Weighted cluster bounds for the periodic Anderson model on the square lattice of staggered dimers at n = 11/6

Spin-½ electrons move on an infinite two-dimensional lattice with sites A and B in each cell. Each site i also has a second orbital, labelled i′. Each cell's bonds, with the far end's cell offset in brackets, are of three types:
  α (dimers): A–B, with t = 1
  β (between dimers): B–A(1,0), B–A(0,1), with t = 0.5
  γ (between dimers): B–A(1,1), with t = 0.5
Each site has four bonds.

  H = −Σ_bonds t T_ij + Σ_sites [U₂ d_i′ + ε′ n_i′ − v T_ii′],

with T_ij = Σ_σ (c†_iσ c_jσ + h.c.), n_i = n_i↑ + n_i↓ and d_i = n_i↑ n_i↓. Here U₂ = 8, ε′ = −4 and v = 0.5. There are n = 11/6 electrons per site, or 11/3 per cell, and e is the ground-state energy per site. How well do clusters of 2 to 4 sites, and stars, bound e from below?

Bounds are rounded outwards (lower ones down, upper ones up), and levels are rounded down unless marked “about”. Unless stated otherwise, gaps and percentages come from the printed numbers.

Single bonds. Sharing each site's terms equally among its bonds writes H − μ Σ (n_i + n_i′), with μ = −1.8, as a sum of two-site operators h.
  α, 1 per cell: h = −T_12 − 0.125(T_11′ + T_22′) + 2(d_1′ + d_2′) − 0.55(n_1′ + n_2′) + 0.45(n_1 + n_2). With N = 0 to 8 electrons the lowest levels are 0, −0.675, −1.3211, −1.8185, −2.2160, −0.9185, 0.4789, 2.025 and 3.6.
  β, 2 per cell: h = −0.5 T_12 − 0.125(T_11′ + T_22′) + 2(d_1′ + d_2′) − 0.55(n_1′ + n_2′) + 0.45(n_1 + n_2). The levels are 0, −0.3 − 0.125√5 ≥ −0.5796, −1.1410, −1.2182, −1.2217, −0.3182, 0.6590, 2.4 − 0.125√5 ≥ 2.1204 and 3.6.
  γ, 1 per cell: the same h as β.
A cell has ⟨Σ (n_i + n_i′)⟩ = 11/3, so e ≥ [−2.216 + 2 × (−1.2217) − 1.2217 − 1.8 × 11/3]/2 ≥ −6.2406.

Stars. Give each site its own terms, with μ = −0.2, and half of each of its bonds. Its neighbours then enter through a single orbital 2, with hopping ½√(Σt²).
  Σt² = 1² + 3 × 0.5², so h = −√0.4375 T_12 − 0.5 T_11′ + 8 d_1′ − 3.8 n_1′ + 0.2 n_1, with lowest levels 0, −3.8633, −4.5102, −4.9943, −4.3354, −3.4632 and 0.8 for N = 0 to 6.
So e ≥ [2 × (−4.9943) − 0.2 × 11/3]/2 ≥ −5.3610.

Upper bounds come from trial states. Uncorrelated sites, filled at random so as to minimize just the on-site terms, have energy about −4.2070. A Hartree–Fock state (local spins up to 0.49 per orbital, a net spin of 0.46 per site) gives e ≤ −5.1439. Separate strips holding 3/4 of the bonds, in matrix-product states of bond dimension 50, give e ≤ −5.0693. A gap is the distance from a lower bound to −5.1439, relative to the energy −4.2070 + 5.1439 = 0.9369 gained over the uncorrelated sites.

Anderson's clusters. Averaging a ground state over the lattice's symmetries keeps its energy and gives equivalent terms equal means. All sites are equivalent. So if a cluster operator h has the same total coefficient, for each type of term, as one cell of H − μ Σ (n_i + n_i′), then 2e − (11/3)μ = ⟨h⟩, which is at least the lowest level λ of h over all sectors of particle number and Sᶻ. Each bound has its own best μ, and a cluster's means refer to a mixture of the lowest states of h with the right density. Several clusters (I, II, …) may share h, and then their λ add. In equal sharing, each of them counts once for every symmetric copy that it has per cell. The table gives the lower bound on e when each total is shared equally, and when the shares are optimized. Sites are named by position, so B10 is site B of cell (1,0).
row | sites | shape | bonds | largest sector | equal weights | optimized | gap | seconds
(a) | A00 B00 A01; A00 B00 A11 | path; path | 1α 1β; 1α 1γ | 400 | −5.8710 | −5.8171 | 72% | 1
(b) | B00 A01 B01 A11 | 4-ring | 1α 2β 1γ | 4900 | −5.5042 | −5.4835 | 36% | 7
(c) | A00 B00 A01 A11 | star | 1α 1β 1γ | 4900 | −5.6024 | −5.5340 | 42% | 92
No row reaches the star bound.

Number the sites as listed, from 1. Row (a) has bonds α 12, β 23 in I and α 12, γ 23 in II. In its certificate, at μ = −0.44, h is the sum over rows of the coefficient times the average of the operators.
operators | equal share | mean at equal shares (uncertified) | optimized coefficient, rounded
T_ii′, total −1:
  I: T_11′ | 2/9 | 0.44 | −0.01
  I: T_22′ | 2/9 | 0.15 | −0.6
  I: T_33′ | 2/9 | 0.22 | −0.05
  II: T_11′ | 1/9 | 0.44 | −0.01
  II: T_22′ | 1/9 | 0.15 | −0.31
  II: T_33′ | 1/9 | 0.22 | −0.02
T_ij on α bonds, total −1:
  I: T_12 | 2/3 | 1.09 | −0.67
  II: T_12 | 1/3 | 1.09 | −0.33
d_i′, total 16:
  I: d_1′ | 2/9 | 0.01 | 0.25
  I: d_2′ | 2/9 | 0.003 | 9.57
  I: d_3′ | 2/9 | 0.004 | 0.81
  II: d_1′ | 1/9 | 0.01 | 0.13
  II: d_2′ | 1/9 | 0.003 | 4.84
  II: d_3′ | 1/9 | 0.004 | 0.4
n_i′, total −7.12:
  I: n_1′ | 2/9 | 0.99 | −0.12
  I: n_2′ | 2/9 | 1.00 | −4.22
  I: n_3′ | 2/9 | 1.00 | −0.39
  II: n_1′ | 1/9 | 0.99 | −0.06
  II: n_2′ | 1/9 | 1.00 | −2.14
  II: n_3′ | 1/9 | 1.00 | −0.19
n_i, total 0.88:
  I: n_1 | 2/9 | 0.66 | −0.07
  I: n_2 | 2/9 | 1.00 | 0.48
  I: n_3 | 2/9 | 0.85 | 0.18
  II: n_1 | 1/9 | 0.66 | −0.04
  II: n_2 | 1/9 | 1.00 | 0.24
  II: n_3 | 1/9 | 0.85 | 0.09
The terms that leave no choice add −T_23 on I; −0.5 T_23 on II.
With 0, 1, 2, … electrons the lowest levels are about 0.00, −4.30, −5.33, −6.16, −6.55, −6.667, −6.661, −6.643, −6.51, −6.09, −4.71, −3.08, 2.35 on I; 0.00, −2.18, −2.70, −3.11, −3.30, −3.357, −3.358, −3.353, −3.28, −3.07, −2.39, −1.57, 1.17 on II. The proved minima give e ≥ [−6.6669 − 3.3582 − 0.44 × 11/3]/2 ≥ −5.8193. A separate certificate, not shown, has less rounded coefficients, and its own minima over all particle numbers give −5.8171. Equal weights let ⟨n_2⟩ in II exceed ⟨n_1⟩ in II by 0.34, and the optimum brings both to about 0.84.

Reweighting (a) gains 0.0539, or 7.4% of its gap at equal weights. By the unrounded bounds of separate runs, reweighting only n_i′ with n_i gives 72% of that gain, only T_ii′ with T_ij gives 19% and only d_i′ gives 4%. Reweighting all but n_i′ with n_i gives 21%, all but T_ii′ with T_ij gives 81% and all but d_i′ gives 90%.

The gap 0.6732 of (a) splits among the terms of H by the difference of their uncertified means:
term | coefficient per site | mean in the bound | in the best trial state | part of the gap
T_ij on α bonds | −0.5 | 1.2060 | 1.3884 | −0.0912
T_ij on β bonds | −0.5 | 1.5329 | 0.5151 | 0.5089
T_ij on γ bonds | −0.25 | 1.5329 | 0.5149 | 0.2545
Three smaller terms, not listed, make up 0.0009. These approximate parts add up to 0.6731.

Result: −5.3610 ≤ e ≤ −5.1439, a gap of 23%. The lower bound comes from the stars, as worked above.